Barta's bound for the Heisenberg model on an open chain of 15

For 15 spins 1/2, H = Σ Sᵢ·Sⱼ over 14 bonds: 1–2, 2–3, 3–4, 4–5, 5–6, 6–7, 7–8, 8–9, 9–10, 10–11, 11–12, 12–13, 13–14, 14–15. Bound the lowest energy E with total Sᶻ = 1/2, and the step from E to the lowest energy with Sᶻ = 3/2.

Bounds are rounded outwards (lower ones down, upper ones up) unless marked “about”. Errors and the step's range come from the printed bounds.

Rotating the sublattice {2,4,6,8,10,12,14} by π about z (Marshall) makes every exchange element −1/2, so E ≥ min Hψ/ψ for any ψ > 0 on the 6435 configurations with 7 spins down. By Lieb–Mattis the ground state has spin (8 − 7)/2 = 1/2, so E is its energy. If a counts antiparallel bonds, ψ = 1 has Hψ/ψ = 3.5 − a. As a is at most 14 and averages 14×2×7×8/(15×14) = 112/15, −10.5 ≤ E ≤ −3.966.

Take ψ = tᵃ with t = 1.43. Exchanging an antiparallel bond's spins adds −½t^(the change in a) to the diagonal energy. The worst configuration at each a:
a | configurations | down spins of the worst | Hψ/ψ
14 | 1 | {2,4,6,8,10,12,14} | −3.5 − ½(2t⁻¹ + 12t⁻²) ≥ −7.134
13 | 14 | {1,4,6,8,10,12,14} | −3 − ½(t + 1 + t⁻¹ + 10t⁻²) ≥ −7.010
12 | 63 | {2,3,6,8,10,12,14} | −2.5 − ½(t² + t + 1 + t⁻¹ + 8t⁻²) ≥ −7.044
11 | 252 | {1,4,5,8,10,12,14} | −2 − ½(2t² + t + 1 + t⁻¹ + 6t⁻²) ≥ −7.077
10 | 525 | {2,3,6,7,10,12,14} | −1.5 − ½(3t² + t + 1 + t⁻¹ + 4t⁻²) ≥ −7.111
9 | 1050 | {1,4,5,8,9,12,14} | −1 − ½(4t² + t + 1 + t⁻¹ + 2t⁻²) ≥ −7.144
8 | 1225 | {2,3,6,7,10,11,14} | −0.5 − ½(5t² + t + 1 + t⁻¹) ≥ −7.177
7 | 1400 | {1,4,5,8,9,12,13} | −½(6t² + t) ≥ −6.850
6 | 945 | {3,4,5,8,9,12,13} | 0.5 − ½(6t²) ≥ −5.635
5 | 630 | {1,2,3,6,7,10,11} | 1 − ½(5t²) ≥ −4.113
4 | 231 | {3…7,10,11} | 1.5 − ½(4t²) ≥ −2.590
3 | 84 | {1…5,8,9} | 2 − ½(3t²) ≥ −1.068
2 | 13 | {3…9} | 2.5 − ½(2t²) ≥ 0.455
1 | 2 | {1…7} | 3 − ½(t²) ≥ 1.977
So E ≥ −7.177. Raising t worsens the row a = 8, and lowering it a = 14. Numerically, those values of a hold 2.8% and 6.2% of the true state's weight.

For comparison, H is the sum of the stars of 2 bonds around {2,4,6,8,10,12,14}, with the minima −(2 + 2)/4, so E ≥ −7×1 = −7.

The eigenvector certifies −6.41693 ≤ E ≤ −6.41692. Barta's and Rayleigh's bounds, each optimized, with parameters counted after symmetry and errors relative to that upper end:
  tᵃ (1 parameter): −7.151 (11%) and −6.046 (5.8%)
  a factor per bond and site (14 parameters): −6.898 (7.5%) and −6.152 (4.1%)
  + pairs at distance 2 (21 parameters, 0.2 s): −6.844 (6.7%) and −6.286 (2.0%)
  + all pairs (55 parameters, 1 s): −6.486 (1.1%) and −6.41593 (0.015%)
Rayleigh's best t is about 1.803, and at its unrounded value Barta's bound is about −10.7.

With 6 spins down, such functions give [−5.986, −5.93697]. So by them alone the step lies between −5.986 + 6.41593 = 0.42993 and −5.93697 + 6.486 = 0.54903. That sector's eigenvector certifies [−5.93742, −5.93741], and the two eigenvectors narrow the difference to [0.4795, 0.47952].